Relaxation of a shock in a biased exclusion process with up to 3 particles a site

A particle hops from a site with a to a neighbour with b at rate u(a)v(b) times 4/5 to the right and 1/5 to the left, where u(1…3) = 2, 2, 3 and v(0…2) = 3, 2, 2. Detailed balance makes minus the generator similar to a symmetric H = Σhᵢ on the infinite chain. Bound Δ, the infimum of its positive spectrum over finite changes to the empty chain, the full chain and the kink that is empty on the left and full on the right.

All bounds are rounded outwards (lower ones down, upper ones up). The percentage width comes from the printed bounds, as does the percentage after “more than”, which is rounded up.

By occupations, minus the generator has these nonzero blocks on one bond:
01 10 (and 1 more with this spectrum): [[6,−6], [−24,24]]/5, eigenvalues 0, 6
02 11 20 (and 1 more with this spectrum): [[6,−6,0], [−16,20,−4], [0,−24,24]]/5, characteristic polynomial x(25x² − 250x + 552), eigenvalues 0, (25 − √73)/5, (25 + √73)/5
03 12 21 30: [[9,−9,0,0], [−16,20,−4,0], [0,−16,20,−4], [0,0,−36,36]]/5, characteristic polynomial x(25x³ − 425x² + 2172x − 3168), eigenvalues 0, 2.51, 5.84, 8.65
The largest eigenvalue of any block is at most 87/10. The slowest blocks on two bonds are
001 010 100 (and 1 more with this spectrum): [[6,−6,0], [−24,30,−6], [0,−24,24]]/5, eigenvalues 0, 18/5, 42/5
002 011 020 101 110 200 (and 1 more with this spectrum): [[6,−6,0,0,0,0], [−16,26,−4,−6,0,0], [0,−24,30,0,−6,0], [0,−24,0,30,−6,0], [0,0,−16,−24,44,−4], [0,0,0,0,−24,24]]/5, characteristic polynomial x(5x − 12)(x − 6)(5x − 38)(5x² − 80x + 252), eigenvalues 0, 12/5, (40 − 2√85)/5, 6, 38/5, …
3 particles (and 1 more with this spectrum): eigenvalues 0, 2.00, 3.78, 4.67, 6.17, …
4 particles (and 1 more with this spectrum): eigenvalues 0, 2.37, 3.96, 4.78, 5.76, …

Upper bounds. A lone particle or hole has the band w(1 − (4/5)cos k), with w = 6, so Δ ≤ 6/5. A kink's sector has exactly one zero mode, so by min–max the second level of any truncation is at least Δ. The configurations …0033…, …001233…, …0010233…, …002133…, …0013233… give [[9,−9,0,0,0], [−16,32,−6,−4,−6], [0,−24,42,0,0], [0,−16,0,32,0], [0,−24,0,0,42]]/5, whose lowest level is about 0.405 and whose second is at most 4.42. A droplet, a few particles in the empty chain or holes in the full one, has no zero mode, so its first level counts. It is taken up to translation, at k = 0. Keeping more and more configurations, and leaving out sectors that repeat a last bound:
sector of | configurations kept | Δ ≤ | seconds, including any abandoned larger truncations
…0033… | 5, 22, 198 | 4.42, 2.27, 1.35 | 1
…00133… | 7, 27, 232 | 4.42, 2.64, 1.52 | 0.6
…00200… | 3, 5, 9, 15, 31 | 2.77, 2.32, 2.18, 2.17, 2.17 | 0.04
…00300… | 6, 15, 45, 120, 496 | 3.97, 3.20, 2.98, 2.96, 2.96 | 1
…003100… | 10, 31, 122, 441 | 5.30, 4.02, 3.65, 3.60 | 1

Lower bounds. Let εₘ be the least nonzero level of m consecutive terms with open ends. Terms more than 1 apart commute, so their products are ≥ 0, and ‖h‖ ≤ 8.7. Squaring the block and adding its translates, as Knabe did, then gives Δ ≥ (mεₘ − 8.7)/(m − 1), which no length below makes positive. Gosset and Mozgunov's weights j(m + 1 − j) on the terms give (35/32)(ε₅ − 87/70) at m = 5. More flexibly, a semidefinite program makes Σᵢⱼhᵢhⱼ/(m − |i − j|) − γΣhᵢ/m + Y⊗1 − 1⊗Y ≥ 0 on the block, where Y acts on the excited states of m − 1 terms, within each class of strings that they connect. Over all translates Y cancels and only distant products are missing, so H² ≥ γH and Δ ≥ γ.
m | largest matrix | εₘ ≥ | particles in it | Gosset–Mozgunov | unknowns in Y | γ | seconds
2 | 12 | 2.000 | 3 | none | 14 | 1.02 | 0.05
3 | 44 | 1.669 | 6 | none | 258 | 1.109 | 0.2
4 | 155 | 1.507 | 6 | none | 3918 | 1.125 | 17
5 | 580 | 1.390 | 9 | 0.160 | – | not run | 2

What mattered at m = 3. Each version of that inequality is limited by a worst block state (uncertified), whose products at distance 0, 1, … add up to about the best γ, in units of its energy. With Y = 0 it has 28.6, 42.8, 28.6% of its energy on successive terms (averaged over degenerate states), whereas Y forces equal shares.
version | % of its energy in the leading parts of h, by particles n on the bond | products by distance | γ
Y = 0 | n = 3: 36, n = 1: 21, n = 5: 21, n = 2: 11, the rest: 11 | 4.317, −3.733, 0.0003 | 0.583
no products beyond distance 1 | n = 1: 29, n = 5: 29, n = 3: 28, n = 2: 7, the rest: 7 | 4.801, −3.722 | 1.07
full | n = 1: 29.6, n = 5: 29.6, n = 3: 24.8, n = 2: 8.0, the rest: 8.0 | 4.848, −3.749, 0.011 | 1.109

So 1.125 ≤ Δ ≤ 6/5, a width of 6.3% of the upper bound. No kink or droplet has a positive level more than 6.3% below the lower of the lone particle's and hole's bands.